How much charge puts CH⁶⁺'s 1sσ level at −18?

An electron in ℝ³ has H = −½Δ − λ(6/r_A + 1/r_B) in atomic units, with A and B fixed 0.5 apart. 1sσ is the lowest level with axial angular momentum 0. We enclose the coupling λ at which its energy is −18.

Bounds are rounded outwards (lower ones down, upper ones up), and the denominator ⟨P·WP⟩ is rounded down. Gaps come from the printed bounds.

Put ξ = (r_A+r_B)/0.5, η = (r_B−r_A)/0.5 and ψ = e^(−1.5ξ)P(ξ,η). Times 2r_Ar_B, the equation becomes LP = λWP, with W = 3.5ξ + 2.5η ≥ 1 and
LP = −(ξ²−1)(P_ξξ − 3P_ξ) − 2ξ(P_ξ − 1.5P) − (1−η²)(P_ηη − 2.25P) + 2ηP_η.
L is symmetric for the weight e^(−3ξ), under which ξ and η are independent, with ⟨ξ⟩ = 4/3, ⟨ξ²⟩ = 17/9, ⟨η²⟩ = 1/3, ⟨η⁴⟩ = 1/5, ⟨η⁶⟩ = 1/7, ⟨η⁸⟩ = 1/9 and ⟨η¹⁰⟩ = 1/11.

λ is the lowest eigenvalue of this problem, and Temple's bound needs a floor ρ under the second. The values of 1/λ are the eigenvalues of the attraction relative to −½Δ + 18. For one charge Z they are (1/6)Z times 1 (once), 1/2, 1/3, …, from hydrogen's levels at m = 0. By Weyl's inequality, the sum's second is at most A's second plus B's first. So 1/λ₂ ≤ (1)(1/2) + (1/6)(1), and ρ = 3/2 will do. Adding the two top ones already gives λ ≥ 6/7.

L acts as
L(1) = 2.25 + 3ξ − 2.25η²,
L(η) = 4.25η + 3ξη − 2.25η³,
L(η²) = −2 + 8.25η² + 3ξη² − 2.25η⁴,
L(η³) = −6η + 14.25η³ + 3ξη³ − 2.25η⁵,
so P = 3 + 4η + 3η² + η³ has LP = 0.75 + 9ξ + 11η + 12ξη + 18η² + 9ξη² + 5.25η³ + 3ξη³ − 6.75η⁴ − 2.25η⁵ and WP = 10.5ξ + 7.5η + 14ξη + 10η² + 10.5ξη² + 7.5η³ + 3.5ξη³ + 2.5η⁴.
Then ⟨P·LP⟩/⟨P·WP⟩ ≈ 140.643/148.565, the mean, is between 0.9466 and 0.9467, so λ ≤ 0.9467. The residual f = LP − 0.95WP is
0.75 − 0.975ξ + 3.875η − 1.3ξη + 8.5η² − 0.975ξη² − 1.875η³ − 0.325ξη³ − 9.125η⁴ − 2.25η⁵.
Averaged over η, f² is about 5.124 − 6.404ξ + 2.522ξ², and its exact coefficients give ⟨f²⟩ ≤ 1.35. The variance is at most ⟨f²/W⟩/⟨P·WP⟩, and W ≥ 1 puts that under 1.35/(1×148.565) ≤ 0.00909. Temple's bound, mean − variance/(ρ − mean), is λ ≥ 0.9466 − 0.00909/(3/2 − 0.9467) ≥ 0.930.

Goerisch's device recovers what W ≥ 1 wastes: for any polynomial w, ⟨f²/W⟩ ≤ 2⟨fw⟩ − ⟨Ww²⟩ + ⟨(f−Ww)²⟩/1. From 1.35 at w = 0, the best w of degrees (0,1) in ξ and η gives 1.31 (λ ≥ 0.9306), (1,2) gives 0.957 (λ ≥ 0.9349), (1,4) gives 0.243 (λ ≥ 0.9436), (2,6) gives 0.223 (λ ≥ 0.9438) and (4,8) gives 0.220 (λ ≥ 0.9439).

At w = 0, dropping any term but the 3 from 3 + 4η + 3η² + η³ leaves only λ ≤ 1.11 without 4η, [0.25, 1.01] without 3η² and [0.848, 0.953] without η³.

Lehmann's method maximizes Temple's bound over all P of given degrees in ξ and η, still with ρ = 3/2. The small w has the same degrees as P, and the large w, which the gap refers to, one more in ξ and two more in η. Each row raises whichever degree turns out to help more.
degrees | λ ≥ (small w) | λ ≥ (large w) | λ ≤ | gap/λ | time
(0,0) | none | 0.603 | 1.179 | 61% | 2 ms
(0,1) | 0.676 | 0.889 | 0.989 | 11% | 3 ms
(0,2) | 0.907 | 0.934 | 0.951 | 1.8% | 4 ms
(0,3) | 0.9389 | 0.9441 | 0.9463 | 0.23% | 6 ms
(0,4) | 0.94290 | 0.94541 | 0.94610 | 0.073% | 8 ms
(1,4) | 0.94554 | 0.94576 | 0.94588 | 0.013% | 20 ms
(1,5) | 0.945722 | 0.945835 | 0.945870 | 0.0037% | 30 ms
(2,5) | 0.9458472 | 0.9458599 | 0.9458652 | 0.00056% | 70 ms
(3,5) | 0.9458577 | 0.9458622 | 0.9458649 | 0.00029% | 0.1 s

By scaling, charges 6 and 1 at the distance 0.5λ have the energy (−18)/λ². By the virial theorem, distance times energy falls as they part, so CH⁶⁺ at 0.5 has 1sσ below (−18)/0.945865 ≤ −19.03.